Slowest relaxation of a stirred mixture of 4 species

N particles react by
2A ⇌ A + C, k = 3 forward, 3 back
A + B ⇌ B + C, k = 3 forward, 3 back
A + B ⇌ C + D, k = 3 forward, 3 back
2B ⇌ 2D, k = 1 forward, 1 back
B + C ⇌ C + D, k = 3 forward, 3 back
B + C ⇌ 2D, k = 6 forward, 2 back
at rates k·nn′/N, or k·n(n − 1)/N for like reactants. Bound the master equation's least nonzero decay rate Δ, over all compositions, as N → ∞.

All bounds are rounded outwards (lower ones down, upper ones up). The percentage width comes from the printed bounds.

Write dp/dt = −Hp/N. Detailed balance holds at A:B:C:D = 1:3:1:3, so H is similar to a sum of positive terms hᵢⱼ, one for each pair of particles. Two particles: H = [[6,−3], [−6,3]] on AA,AC; H = [[6,0,−3,−3,0], [0,2,0,0,−2], [−3,0,12,−3,−4], [−3,0,−3,6,0], [0,−2,−6,0,6]] on AB,BB,BC,CD,DD; and H = 0 on any other pair. So a pair term has norm at most 15.895.

Upper bounds. The fractions obey a′ = −3a² − 6ab + 3ac + 3bc + 3cd, b′ = −3ab − 2b² − 9bc + 6cd + 4d², c′ = 3a² + 6ab − 3ac − 9bc − 3cd + 2d², d′ = 3ab + 2b² + 15bc − 6cd − 6d². Near an equilibrium, linear observables are eigenfunctions up to an error of order 1/√N, so each nonzero eigenvalue x of the linearized dynamics is at least Δ. Among the species present, its matrix is minus the Jacobian. For absent species it is instead minus the rate matrix of one such particle in that background, which counts as lost when a reaction leaves two of them. For example, by composition A:B:C:D,
0:0:1:0 has [[3,0,0,0], [0,12,0,−3], [0,0,0,0], [0,−3,0,6]], x(x − 3)(x² − 18x + 63) = 0, so Δ ≤ 3.
1:0:1:0 has [[3,0,−3,0], [0,12,0,−6], [−3,0,3,0], [0,−6,0,6]]/2, x(x − 3)(x² − 9x + 9) = 0, so Δ ≤ (9 − 3√5)/2 ≤ 1.146.
1:3:1:3 has [[21,3,−21,−3], [9,24,9,−30], [−21,3,39,−9], [−9,−30,−27,42]]/8, x(x − 9)(32x² − 216x + 117) = 0, so Δ ≤ (27 − 3√55)/8 ≤ 0.5940.

Lower bounds. H² sums products of pair terms that coincide (≥ 0), share one particle (T) or are disjoint (R ≥ 0). If T + tR ≥ κH for n particles and some fixed t, averaging over the n-subsets of N particles gives T + tR(n − 3)/(N − 3) ≥ κH(N − 2)/(n − 2). For large N the left side is at most H², so Δ ≥ κ/(n − 2). For n = 3, κ is the least generalized eigenvalue away from the zero mode. On the classes of connected states on which H acts:
AAA,AAC,ACC: H = [[18,−6,0], [−18,12,−6], [0,−6,6]], T = [[270,−126,36], [−378,180,−54], [108,−54,18]], κ² − 18κ + 9 = 0, κ = 9 − 6√2
the 16 states connected to AAB: κ = −6.119
That proves nothing.
For n = 4, t = 1, κ is the least generalized eigenvalue away from the zero mode. On the classes of connected states on which H acts:
AAAA,AAAC,AACC,ACCC: H = [[36,−9,0,0], [−36,27,−12,0], [0,−18,18,−9], [0,0,−6,9]], T + R = [[1296,−486,108,0], [−1944,1026,−432,108], [648,−648,432,−162], [0,108,−108,54]], (κ − 18)(κ² − 45κ + 54) = 0, κ = (45 − 3√201)/2
the 30 states connected to AAAB: κ = −2.626
That proves nothing.

Lower bounds on Δ as n grows. Knabe's version uses only the n-particle gap ε and the pair term's norm, and the other columns are κ/(n − 2):
n | largest matrix | gap ε of H ≥ | Knabe (ε − 15.895)/(n − 2) | t = 0 | t = 1 | t = 100 | seconds
3 | 16 | 0.9117 | none | fails (≈ −6.1) | fails (≈ −6.1) | fails (≈ −6.1) | 0.02
4 | 30 | 1.417 | none | fails (≈ −2.4) | fails (≈ −1.3) | fails (≈ −0.45) | 0.02
5 | 50 | 1.874 | none | fails (≈ −0.96) | fails (≈ −0.64) | 0.466 | 0.03
7 | 112 | 2.935 | none | fails (≈ −0.51) | fails (≈ −0.15) | 0.574 | 0.06
10 | 275 | 4.742 | none | fails (≈ −0.25) | 0.197 | 0.5866 | 0.4

So 0.5866 ≤ Δ ≤ 0.5940, a width of 1.2% of the upper bound. A worst state (uncertified) at n = 10, t = 100 has mean composition 16:37:13:34%, against 12.5:37.5:12.5:37.5% for the best equilibrium above.